A sum of squares for the transverse-field Ising model on a sawtooth ring of three triangles

Each site has a spin ½ with Pauli matrices X, Y, Z, and a string is a product of these. Enclose the lowest eigenvalue E₀ of
  (a) H = −Z₁Z₂ − 2Z₁Z₃ − 2Z₁Z₅ − Z₁Z₆ − Z₂Z₃ − Z₃Z₄ − 2Z₃Z₅ − Z₄Z₅ − Z₅Z₆ − 3X₁ − 2X₂ − 3X₃ − 2X₄ − 3X₅ − 2X₆
  (b) H = −2Z₁Z₂ − 2Z₁Z₃ − 2Z₁Z₅ − 2Z₁Z₆ − 2Z₂Z₃ − 2Z₃Z₄ − 2Z₃Z₅ − 2Z₄Z₅ − 2Z₅Z₆ − 5X₁ − 5X₂ − 5X₃ − 5X₄ − 5X₅ − 5X₆

Bounds are rounded outwards (lower ones down, upper ones up). Unless stated otherwise, percentages come from the rounded numbers as printed.

(a) Giving each term its own lowest eigenvalue, E₀ ≥ −27. The aim is to write the energy as a constant plus squares A†A, whose means cannot be negative. H is unchanged by the site permutations (1 3 5)(2 4 6) and (1 3)(4 6). Average the ground state over the group that these generate, and write ≃ between operators that then have equal means. Then H ≃ −6Z₁Z₂ − 6Z₁Z₃ − 9X₁ − 6X₂. In A†A, two strings with real coefficients leave a cross term only if they commute, and a relative factor i reverses that. Take
  A₁ = 5 − 6X₃ − 2iZ₁Y₃ − iZ₃Y₄ − 3iY₃Z₅
    A₁†A₁ = 75 − 60X₃ − 24Z₁Z₃ + 12Y₃Y₄ − 36Z₃Z₅ + 12Z₁Z₅ ≃ 75 − 60X₁ − 48Z₁Z₃ + 12Y₁Y₂
  A₂ = 4 − 3Z₁Z₆ − 3X₆ + iY₁Z₆
    A₂†A₂ = 35 − 24Z₁Z₆ − 24X₆ − 6X₁ − 6Y₁Y₆ ≃ 35 − 24Z₁Z₂ − 24X₂ − 6X₁ − 6Y₁Y₂
Let W = A₁†A₁ + 2A₂†A₂, and compare it with the energy term by term:
operator | coefficient in W | in 8H
Z₁Z₂ | 2·(−24) = −48 | −48
Z₁Z₃ | −48 | −48
X₁ | −60 + 2·(−6) = −72 | −72
X₂ | 2·(−24) = −48 | −48
Y₁Y₂ | 12 + 2·(−6) = 0 | 0
1 | 75 + 2·35 = 145 | 0
So 8H ≃ W − 145. As ⟨W⟩ ≥ 0, E₀ ≥ −145/8 = −18.125.

For an upper bound, take these blocks side by side (unnormalized, with Z = 1 on ↑):
  |↑↑↑⟩ + |↑↑↓⟩ + |↑↓↑⟩ + 2|↑↓↓⟩ + |↓↑↑⟩ + 2|↓↑↓⟩ + 2|↓↓↑⟩ + 7|↓↓↓⟩ on sites 1, 3 and 5, with ⟨X₁⟩ = ⟨X₃⟩ = ⟨X₅⟩ = 38/65, ⟨Z₁⟩ = ⟨Z₃⟩ = ⟨Z₅⟩ = −51/65, ⟨Z₁Z₃⟩ = ⟨Z₁Z₅⟩ = ⟨Z₃Z₅⟩ = 9/13
  |↑⟩ + 2|↓⟩ on site 2, with ⟨X₂⟩ = 4/5, ⟨Z₂⟩ = −3/5
  |↑⟩ + 2|↓⟩ on site 4, with ⟨X₄⟩ = 4/5, ⟨Z₄⟩ = −3/5
  |↑⟩ + 2|↓⟩ on site 6, with ⟨X₆⟩ = 4/5, ⟨Z₆⟩ = −3/5
A term's mean is the product of its parts' means in the blocks. This gives ⟨H⟩ = −(−51/65)·(−3/5) − 2·(9/13) − 2·(9/13) − (−51/65)·(−3/5) − (−3/5)·(−51/65) − (−51/65)·(−3/5) − 2·(9/13) − (−3/5)·(−51/65) − (−51/65)·(−3/5) − 3·(38/65) − 2·(4/5) − 3·(38/65) − 2·(4/5) − 3·(38/65) − 2·(4/5) = −17.04.

Hence −18.125 ≤ E₀ ≤ −17.04, a gap of 6.4% of the trial energy's depth below the spectrum's mean (at 0). Numerically (uncertified) E₀ ≈ −17.5894, so the upper bound has 51% of the slack. Of the unrounded lower bound's slack in the ground state, in shares rounded to add up, the squares in turn hold 74%, 26%.

(b) Term by term, E₀ ≥ −48. Average as before. Then H ≃ −12Z₁Z₂ − 6Z₁Z₃ − 15X₁ − 15X₂. Take
  A₁ = 7 − 2Z₁Z₅ − 2Z₃Z₅ − 6X₅ − 2iZ₅Y₆
    A₁†A₁ = 97 − 28Z₁Z₅ − 28Z₃Z₅ − 84X₅ + 8Z₁Z₃ + 24Y₅Y₆ ≃ 97 − 48Z₁Z₃ − 84X₁ + 24Y₁Y₂
  A₂ = 4Z₁ − 8Z₂ + Z₃ − 2iY₁ + 6iY₂
    A₂†A₂ = 121 − 64Z₁Z₂ + 8Z₁Z₃ − 16X₁ − 16Z₂Z₃ − 96X₂ − 24Y₁Y₂ ≃ 121 − 80Z₁Z₂ + 8Z₁Z₃ − 16X₁ − 96X₂ − 24Y₁Y₂
Let W = 3A₁†A₁ + 3A₂†A₂:
operator | in W | in 20H
Z₁Z₂ | 3·(−80) = −240 | −240
Z₁Z₃ | 3·(−48) + 3·8 = −120 | −120
X₁ | 3·(−84) + 3·(−16) = −300 | −300
X₂ | 3·(−96) = −288 | −300
Y₁Y₂ | 3·24 + 3·(−24) = 0 | 0
1 | 3·97 + 3·121 = 654 | 0
So 20H ≃ W − 654 − 12X₂. As ⟨W⟩ ≥ 0 and no string's mean exceeds 1 in size, E₀ ≥ (−654 − 12)/20 = −333/10 = −33.3.

For an upper bound, take these blocks side by side:
  2|↑↑↑⟩ + |↑↑↓⟩ + 2|↑↓↑⟩ + 2|↑↓↓⟩ + 2|↓↑↑⟩ + 2|↓↑↓⟩ + 3|↓↓↑⟩ + 5|↓↓↓⟩ on sites 1, 5 and 6, with ⟨X₁⟩ = ⟨X₅⟩ = 4/5, ⟨Z₁⟩ = ⟨Z₅⟩ = −29/55, ⟨X₆⟩ = 10/11, ⟨Z₁Z₅⟩ = 23/55, ⟨Z₁Z₆⟩ = ⟨Z₅Z₆⟩ = 19/55
  2|↑↑↑⟩ + 2|↑↑↓⟩ + 2|↑↓↑⟩ + 3|↑↓↓⟩ + 2|↓↑↑⟩ + 2|↓↑↓⟩ + 3|↓↓↑⟩ + 5|↓↓↓⟩ on sites 2, 3 and 4, with ⟨X₂⟩ = ⟨X₄⟩ = 58/63, ⟨Z₂⟩ = ⟨Z₄⟩ = −1/3, ⟨X₃⟩ = 52/63, ⟨Z₃⟩ = −31/63, ⟨Z₂Z₃⟩ = ⟨Z₃Z₄⟩ = 1/3
This gives ⟨H⟩ = −2·(−29/55)·(−1/3) − 2·(−29/55)·(−31/63) − 2·(23/55) − 2·(19/55) − 2·(1/3) − 2·(1/3) − 2·(−31/63)·(−29/55) − 2·(−1/3)·(−29/55) − 2·(19/55) − 5·(4/5) − 5·(58/63) − 5·(52/63) − 5·(58/63) − 5·(4/5) − 5·(10/11) ≤ −31.1711.

Hence −33.3 ≤ E₀ ≤ −31.1711, a gap of 6.8% of the trial energy's depth below the spectrum's mean (at 0). Numerically E₀ ≈ −32.5453, so the upper bound has 65% of the slack. The squares hold 70%, 24%, and the leftover terms 6%.